A lower bound on the ¹P° energy of Zr³⁶⁺, starting from three moments of the distance between electrons

In Zr³⁶⁺, N = 4 electrons move around a fixed nucleus of charge Z = 40. In atomic units their nonrelativistic Hamiltonian is H = Σ h_i + Σ 1/r_ij, with h = −½∇² − Z/r and the second sum over the 6 pairs. We bound E, the lowest energy with total spin S = 0, orbital angular momentum L = 1 and odd parity, in the continuum and not just in a basis set. H conserves those and the z components of S and L, so we fix them all. States and levels of H always mean those of this sector. Working is shown rounded, but the final bounds have been verified in interval arithmetic from the exact integrals. Bounds on E are rounded outwards, and the windows between them come from the printed numbers. Some other working uses unrounded values, so its last digits may not match, and a number printed as zero may only be small.

Shells and pairs
The levels of h are −Z²/2n², which is −800 for the K shell (1s) and −200 for the L shell (2s and 2p). Call everything orthogonal to them external, or X. There h ≥ −Z²/18 = −88.9. The lowest occupation of the shells is K²L², with a one-electron energy of −(5/4)Z² = −2000. Its only ¹P° term comes from the configuration 1s² 2s 2p.

The mean of any function of r₁₂ in a pair state is a combination of the direct and exchange radial integrals F^k and G^k of its k-th Legendre component. For Z = 1 these are:
integral | r₁₂ | 1/r₁₂ | 1/r₁₂²
F⁰(1s,1s) | 35/16 | 5/8 | 2/3
F⁰(1s,2s) | 1007/162 | 17/81 | 0.09007
G⁰(1s,2s) | −896/19683 | 16/729 | 512/10935
F⁰(1s,2p) | 2549/486 | 59/243 | 0.08833
G¹(1s,2p) | −896/2187 | 112/2187 | 256/3645
F⁰(2s,2p) | 2001/256 | 83/512 | 17/420
G¹(2s,2p) | −837/256 | 45/512 | 3/56

They scale as 1/Z, Z and Z². Here are the pair states at Z = 40, with the mean number of pairs that the ¹P° term has in each.
pair | number | integrals | ⟨r₁₂⟩ | ⟨1/r₁₂⟩ | ⟨1/r₁₂²⟩
1s² ¹S | 1 | F⁰ | 0.05469 | 25.00 | 1067
1s2s ¹S | 1/2 | F⁰ + G⁰ | 0.1543 | 9.273 | 219.0
1s2s ³S | 3/2 | F⁰ − G⁰ | 0.1565 | 7.517 | 69.19
1s2p ¹P° | 1/2 | F⁰ + (1/3)G¹ | 0.1277 | 10.39 | 178.8
1s2p ³P° | 3/2 | F⁰ − (1/3)G¹ | 0.1345 | 9.029 | 103.9
2s2p ¹P° | 1 | F⁰ + (1/3)G¹ | 0.1682 | 7.656 | 93.33

The upper bound
Summed over the pairs, the repulsion is 25.00 + (1/2)·9.273 + (3/2)·7.517 + (1/2)·10.39 + (3/2)·9.029 + 7.656 = 67.3, so the hydrogenic state has the energy −1932.7. With Z − q in place of Z in its orbitals, it has −(5/4)(Z² − q²) + 1.683(Z − q). That is least at q = 0.673, and gives E ≤ −1933.2. Hydrogenic orbitals with the separate charges 39.7 for 1s, 38.7 for 2s and 38.2 for 2p, made orthogonal in order of n, give E ≤ −1933.6.

A first lower bound
Bazley's inequality says that 1/r₁₂ ≥ Π(Π r₁₂ Π)⁻¹Π for any projector Π on pair states. For each pair we may choose Π according to where the other electrons are, since that commutes with everything that acts on the pair. Take Π to project on the KK, KL or LL pair states, whichever makes the number of K electrons 2. The resulting Hamiltonian conserves the occupation of the shells. With two K electrons, each pair within the K and L shells keeps a repulsion of 1/⟨r₁₂⟩. All other pairs keep nothing.

In K²L² the repulsion kept is 18.29 + (1/2)·6.482 + (3/2)·6.388 + (1/2)·7.830 + (3/2)·7.433 + 5.947 = 52.1, which gives an energy of −1947.9. In K²LX, the K and L electrons must have spin 1/2. Of such terms, 1s² 2s ²S keeps the least repulsion, 18.29 + (1/2)·6.482 + (3/2)·6.388 = 31.1. In the same way, each other occupation that occurs in the sector has a floor under its energy.
occupation | one-electron energy ≥ | lowest term | repulsion kept | floor
K²LX | −1888.9 | 1s² 2s ²S | 31.1 | −1857.8
K²X² | −1777.8 | 1s² ¹S | 18.3 | −1759.5
KL³ | −1400.0 | – | 0 | −1400.0
KL²X | −1288.9 | – | 0 | −1288.9
KLX² | −1177.8 | – | 0 | −1177.8
L⁴ | −800.0 | – | 0 | −800.0
L³X | −688.9 | – | 0 | −688.9
L²X² | −577.8 | – | 0 | −577.8
Of the remaining occupations that symmetry doesn't rule out, KX³ has the lowest floor, −1066.7.
Every floor is higher, so E ≥ −1947.9.

Spending the spare energy
The other occupations have energy to spare, and we can trade it for more repulsion in the lowest one. Write V = 1/r₁₂, W = Π(Π r₁₂ Π)⁻¹Π and Q = 1 − Π. Bazley's inequality loses Δ = ΠVΠ − W. For any operator Y, expanding (1 − r₁₂Y)†V(1 − r₁₂Y) ≥ 0 gives V ≥ Y + Y† − Y†r₁₂Y. With Y = (1 − τ)W + τVΠ, that is V ≥ ΠVΠ − (1 − τ)²Δ + τ(QVΠ + ΠVQ). The last term takes the pair out of Π, and we remove it by completing a square with any κ > 0:
V ≥ ΠVΠ − (1 − τ)²Δ − τ²σ²/κ − κQ, where σ² = ΠV²Π − (ΠVΠ)².
The best τ is Δκ/(Δκ + σ²), which recovers τΔ. In return, a pair that is outside Π now attracts with strength κ. We use this only where the other electrons' shells are those of K²L² less a pair in Π, with its own κ and τ for KK, KL and LL pairs, and keep Bazley's inequality elsewhere.

For example, 1s2p ³P° has Δ = 9.029 − 1/0.1345 = 1.60 and σ² = 103.9 − 9.029² = 22.3. For small κ a class of pairs recovers about κΔ²/σ². Q can be divided as well. Let a pair with both electrons external pay κ′ in place of κ. If σ′² is the share of σ² that comes from such states, then σ²/κ becomes (σ² − σ′²)/κ + σ′²/κ′. Finding σ′² takes further exact integrals, beyond the three moments. Summed over the pairs:
pairs | Δ | σ² | σ′² | Δ²/σ²
KK | 6.71 | 442 | 307 | 0.10
KL | 6.77 | 154 | 57.1 | 0.30
LL | 1.71 | 34.7 | 20.5 | 0.084

Each other occupation pays for every pair whose removal leaves the same shells as removing a pair from K²L². Its spare energy, the height of its floor above −1947.9, has to cover both that payment and the gain in the bound.
occupation | spare energy | payment
K²LX | 90.1 | 2κ_KL + κ_LL
K²X² | 188.4 | κ′_LL
KL³ | 547.9 | 3κ_KK + 3κ_KL
KL²X | 659.0 | κ_KK + 2κ_KL
KLX² | 770.1 | κ′_KL
L⁴ | 1148 | 6κ_KK
L³X | 1259 | 3κ_KK
L²X² | 1370 | κ′_KK

The occupation with the least to spare for each payment is K²LX. A unit of its spare energy buys at first 0.30/2 = 0.15 from KL pairs or 0.084 from LL pairs, if κ′ = κ. It pays nothing for KK pairs, so only the other occupations limit κ_KK. We optimize the prices in several forms, to two digits, and note which occupation has the least left over.
form | κ_KK | κ_KL | κ_LL | κ′_KK | κ′_KL | κ′_LL | least left over | gain
all equal | 27 | 27 | 27 | 27 | 27 | 27 | K²LX | 6.6
only KK pairs | 180 | 0 | 0 | 180 | 0 | 0 | KL³ | 4.9
only KK and KL pairs | 130 | 40 | 0 | 130 | 40 | 0 | K²LX | 8.8
only KK and LL pairs | 180 | 0 | 83 | 180 | 0 | 83 | K²LX | 6.3
κ′ = κ in each class | 140 | 30 | 20 | 140 | 30 | 20 | K²LX | 9.3
all free | 140 | 31 | 16 | 1300 | 750 | 170 | K²LX | 11.4

The proof
KK pairs: σ²/κ is 135/140 + 307/1300 = 1.20, so take τ = 0.85 ≈ 6.71/(6.71 + 1.20). The loss is 0.15²·6.71 + 0.85²·1.20 = 1.02.
KL pairs: σ²/κ is 97.3/31 + 57.1/750 = 3.22, so take τ = 0.68 ≈ 6.77/(6.77 + 3.22). The loss is 0.32²·6.77 + 0.68²·3.22 = 2.18.
LL pairs: σ²/κ is 14.2/16 + 20.5/170 = 1.01, so take τ = 0.63 ≈ 1.71/(1.71 + 1.01). The loss is 0.37²·1.71 + 0.63²·1.01 = 0.634.
So K²L² keeps a repulsion of 67.3 − 3.8 = 63.5, for an energy of −1936.5. After paying, the lowest other floors are −1857.8 − 2·31 − 16 = −1935.8 for K²LX, −1759.5 − 170 = −1929.5 for K²X² and −1177.8 − 750 = −1927.8 for KLX².

Result
−1936.6 ≤ E ≤ −1933.6. The window of 3.0 is 4.5% of the hydrogenic state's repulsion, where Bazley's inequality alone left 14.3. For comparison, we try the hydrogenic states of four other terms, each at its best q. Only 1s² 2s² with 1s² 2p² ¹S comes out below our window. It has a repulsion of 1.559Z, so with q = 0.624 its energy is at most −1938.1. That proves that the lowest ¹P° state lies at least 1.5 above the lowest ¹S state.